Quantum Max Cut on a graph with 6 vertices and 11 edges, with weights

On 6 qubits, hᵢⱼ = (1 − SWAPᵢⱼ)/2 projects on a singlet. Bound the top eigenvalue λ of Σ w hᵢⱼ over the 11 edges:
w = 3 on 3–5
w = 1 on 1–2, 1–3, 1–5, 2–3, 2–5, 3–4, 3–6, 4–5, 4–6, 5–6

Bounds are rounded outwards (lower ones down, upper ones up). Percentages come from the printed bounds.

Any state's score bounds λ from below. A maximum cut, {1,5,6} | {2,3,4}, misses 1–5, 2–3, 3–4, 5–6, and scores 9/2 as a product state. Singlets on the matching 1–2, 3–5, 4–6 leave 1/4 on the other edges, and score 5 + 8/4 = 7.

From above, a star of d edges has Σh ≤ (d+1)/2, so the positive parts of 2⟨h⟩ − 1 form a fractional matching. Its dual, yᵢ + yⱼ ≥ w with y = 2 on {5} and 1 on {1,3,4} (0 elsewhere), gives λ ≤ (13 + 5)/2 = 9.

Squares of Hermitian operators are nonnegative, and expand by h² = h and {hᵢⱼ, hᵢₖ} = (hᵢⱼ + hᵢₖ − hⱼₖ)/2. Images are under the 16 symmetries generated by (4 6), (3 5), (1 2) and (1 4)(2 6).
  (3 − 2(h₁₂ + h₁₃ + h₁₅))² = 9 − 4(h₁₂ + h₁₃ + h₁₅) − 2(h₂₃ + h₂₅ + h₃₅), weight 3, 4 images
  (3 − 2(h₁₃ + h₁₅ + h₃₅))² = 9 − 6(h₁₃ + h₁₅ + h₃₅), weight 1, 4 images
The weighted sum is ≥ 0, with constant 4×3×9 + 4×9 = 144. Each coefficient of −h should reach 24w:
  1–2, 4–6: 2×3×4 = 24
  8 edges like 1–3: 3×4 + 3×2 + 6 = 24
  3–5: 4×3×2 + 4×6 = 48, short by 24
Since h ≤ 1, λ ≤ (144 + 24)/24 = 7.

The matching state attains this, so λ = 7 exactly, and the stars are 29% off. At level k of a hierarchy, a semidefinite program finds the best sum of squares of degree-k polynomials in Paulis or swaps:
  Pauli level 1 (4 moments): λ ≤ 7.00001, <0.001% off
  swap level 1 (12 moments): λ ≤ 7.00001, <0.001% off

Total spin 3 scores 0. For each lower total spin S, the top eigenvalue, and its bound from swap level 1 with ⟨hS²⟩ = S(S+1)⟨h⟩ imposed:
  S = 2, irrep [5,1], dimension 6 − 1 = 5: 5; bound 5.001
  S = 1, irrep [4,2], dimension 15 − 6 = 9: 6; bound 6.007
  S = 0, irrep [3,3], dimension 20 − 15 = 5: 7; bound 7.001
Only S = 0 has a bound reaching λ.